Effective mass along ∇z from the ground state's density, in a hexagonal lattice with space group P6/mmm

In the infinite continuum, H = −∇² + (∇²√ρ)/√ρ has ground state √ρ, where

ρ = 1 + 0.3 C₁
C₁ = [cos x + cos y + cos(x − y)] cos z

The coordinates are the phases of the reciprocal basis vectors, in which ∇² = ∂x² + ∂x∂y + ∂y² + 1.5∂z². For small k along ∇z the lowest band is φ|k|². Bound φ = m/m*, which is also a mean-field condensate's superfluid fraction at this density.

Bounds are rounded outwards (lower ones down, upper ones up). Percentages come from the printed numbers.

For periodic u, the state √ρ exp(iκ(z + u)) has energy κ²J, where J = ⟨ρ|∇(z + u)|²⟩ is a mean over the cell. The best u is exact to order κ², so φ = min J/1.5. Term by term, 0.1 ≤ ρ ≤ 1.9, so φ ≥ 0.1. By Cauchy–Schwarz, any conserved current also gives a lower bound. A uniform one gives φ ≥ 1/⟨1/ρ⟩ ≥ 0.90, and straight streamlines (Leggett) the mean of each line's harmonic mean, φ ≥ 0.92. At fixed z, ρ averages to 1, so no u(z) improves on φ ≤ 1.

Any u has a residual r = ∇·ρ∇(z + u), and correcting it would lower J by exactly ⟨r (−∇·ρ∇)⁻¹ r⟩. Replacing ρ there by its extremes puts the minimum between J − R/0.1 and J − R/1.9, where R = ⟨r (−∇²)⁻¹ r⟩. These five waves are needed, with −∇²f = tf:

wave | t | mean square
f₁ = [cos x + cos y + cos(x − y)] sin z | 2.5 | 3/4
f₂ = sin 2z | 6 | 1/2
f₃ = [cos x + cos y + cos(x − y)] sin 2z | 7 | 3/4
f₄ = [cos(2x − y) + cos(x − 2y) + cos(x + y)] sin 2z | 9 | 3/4
f₅ = [cos 2x + cos 2y + cos(2x − 2y)] sin 2z | 10 | 3/4

∇z·∇C₁ = −1.5 f₁. So u = 0 has r = −0.45 f₁ and R = 0.45²×(3/4)/2.5 ≈ 0.06075, giving 0.595 ≤ φ ≤ 0.979, which gains nothing from below. Next vary u in f₁.

−∇·(C₁∇f₁) = (9/4) f₂ + (7/4) f₃ + (9/4) f₄ + (5/4) f₅

With coefficient c₁, J = 1.5 + 0.675 c₁ + 1.875 c₁². Near its minimum, u = −0.18 f₁ has J ≈ 1.4393 and
r = 0.1215 f₂ + 0.0945 f₃ + 0.1215 f₄ + 0.0675 f₅.
Then R ≈ 0.00376 (33% from f₄, 33% from f₂, 25% from f₃ and the rest from f₅), so 0.934 ≤ φ ≤ 0.959. The best u has the symmetry of ∇z·∇ρ, and all such waves up to a cutoff give:

symmetrized waves in u | J/1.5 ≤ | φ ≥ | φ ≤ | width/(1 − φ) | time
2 with t ≤ 2.5 | 0.960 | 0.934 | 0.959 | 57% | 0.9 ms
5 with t ≤ 6 | 0.959 | 0.940 | 0.958 | 41% | 0.7 ms
11 with t ≤ 13 | 0.9568 | 0.9529 | 0.9566 | 8.4% | 1 ms
26 with t ≤ 22.5 | 0.95627 | 0.95544 | 0.95623 | 1.8% | 1 ms
58 with t ≤ 40.5 | 0.95615 | 0.95602 | 0.95614 | 0.27% | 2 ms
129 with t ≤ 73.5 | 0.956124 | 0.956104 | 0.956123 | 0.043% | 4 ms
286 with t ≤ 128.5 | 0.9561201 | 0.9561189 | 0.9561200 | 0.0025% | 8 ms

So 1.0458938 ≤ m*/m ≤ 1.0458951. Second order in ρ − 1 gives 1 − 0.06075/1.5, which is provably too high, by about 7.7% of 1 − φ. Along ∇x, φ lies in [0.9858, 0.9859], so that direction is lighter.

Changing the modulation gives:

ρ | second order | certified φ
1 + 0.15 C₁ | 0.9899 | [0.9897, 0.9898]